How low can the lattice energy of rigid-ion CsVO₃ be, over all crystal structures?

Ions are modelled as classical hard spheres with central point charges: Cs⁺ of radius 1.7 Å, V⁵⁺ of radius 0.45 Å and O²⁻ of radius 1.4 Å. Two ions that don't overlap have the energy Z_i Z_j/r, with r in Å, so the unit is e²/(4πε₀ Å), about 14.4 eV. The radii only define a model, which needn't reproduce a real compound. Bound E₀, the infimum of the Ewald energy per formula unit over all periodic arrangements with the composition CsVO₃, at any density and with any cell.

Bounds are rounded outwards (lower ones down, upper ones up). Gaps come from the printed bounds.

Onsager spreads each charge over its ion's surface. By Newton's theorem no pair energy changes, and the total with the self-energies Z²/(2R) is a nonnegative field energy. So E₀ ≥ −(1/1.7 + 25/0.45 + 12/1.4)/2 ≈ −(0.5882 + 55.5556 + 8.5714)/2 ≥ −32.4. Shells of like sign may overlap, since that only lowers their repulsion. So the cations' shells can grow by δ if the anions' shrink by δ. The best δ solves 1/(1.7 + δ)² + 25/(0.45 + δ)² = 12/(1.4 − δ)², and δ = 0.64 gives E₀ ≥ −(1/2.34 + 25/1.09 + 12/0.76)/2 ≈ −(0.4274 + 22.9358 + 15.7895)/2 ≥ −19.58.

The contact distances are Cs–Cs 3.4, Cs–V 2.15, Cs–O 3.1, V–V 0.9, V–O 1.85, O–O 2.8, and the radius ratios are 1.21 and 0.32. Each structure type (or its antitype) below has its free parameters tuned within a range and is shrunk until ions touch. Only the nearest shells are listed.
type | O around Cs | O around V | touching, to 0.5% | volume (Å³) | E, at most
cubic perovskite | 12 at 3.10, 24 at 5.37 | 6 at 2.19, 24 at 4.90 | Cs–O | 84.3 | −13.35
ilmenite (c/a = 3.49) | 6 at 3.10, 6 at 4.53–4.55 | 3 at 1.85, 3 at 3.13 | Cs–O, V–O | 116 | −13.25
tilted perovskite (c/a = 2.38) | 9 at 3.10, 3 at 3.23 | 6 at 2.22, 6 at 4.87 | Cs–O | 86.8 | −13.21
BaNiO₃ (c/a = 0.7) | 6 at 3.23, 6 at 3.35 | 6 at 1.99, 6 at 3.86 | O–O | 89.8 | −13.14
The first is Pm-3m with a = 4.384, Cs at (0, 0, 0), V at (1/2, 1/2, 1/2), O at (0, 1/2, 1/2).
The cubic perovskite type lies 6.23 above the better smearing bound. Overlapping shells account (from unrounded values) for under 0.1% (Cs–Cs), and field energy for the rest.

More generally, replace each pair energy by a smooth h_ij(r) that is no larger beyond contact. If the matrix of Fourier transforms ĥ_ij(k) is positive semidefinite, the sum of h over all pairs and self-pairs is a sum of squares over k, so E₀ ≥ −[h_CsCs(0) + h_VV(0) + 3h_OO(0)]/2. A semidefinite program takes h_ij as a Gaussian-smoothed pair energy plus a polynomial in r² times a Gaussian, and interval arithmetic verifies it. Its dual is the relaxed optimum, a set of neighbour shells (uncertified, and counted only above 0.02 neighbours) that no crystal need have. Gaps are relative to the best lattice energy found.
method | O touching Cs | O touching V | h_CsCs(0), h_VV(0), h_OO(0) | lower bound | gap | seconds (per Gaussian width)
ionic radii | – | – | 0.588, 55.556, 2.857 | −32.4 | 143% | –
shifted radii | – | – | 0.427, 22.936, 5.263 | −19.58 | 47% | –
degree 3 | 0 | 7.08 | 0.477, 15.923, 5.455 | −16.39 | 23% | 2.0
degree 7 | 0.78 | 6.51 | 0.373, 16.388, 5.047 | −15.96 | 20% | 2.8
degree 15 | 1.18 | 6.43 | 0.359, 16.336, 5.045 | −15.92 | 19% | 4.1
degree 23 | 1.17 | 6.43 | 0.359, 16.337, 5.044 | −15.92 | 19% | 9.5
So −15.92 ≤ E₀ ≤ −13.35.

nearest shells | relaxed optimum | cubic perovskite type
Cs around Cs | 3.93 at 7.04, 9059 at 9.67 | 6 at 4.38, 12 at 6.20
V around Cs | 1.35 at 4.69, 1.17 at 7.72 | 8 at 3.80, 24 at 7.27
O around Cs | 1.17 at 3.10, 2.97 at 5.04 | 12 at 3.10, 24 at 5.37
V around V | 9.07 at 3.47, 5.28 at 4.28 | 6 at 4.38, 12 at 6.20
O around V | 6.43 at 1.85, 25.1 at 3.78 | 6 at 2.19, 24 at 4.90
O around O | 12.4 at 2.80, 12.3 at 4.26 | 8 at 3.10, 6 at 4.38
Without the hard cores between like charges, the bound falls to −17.54, and the optimum has O–O pairs at 2.01.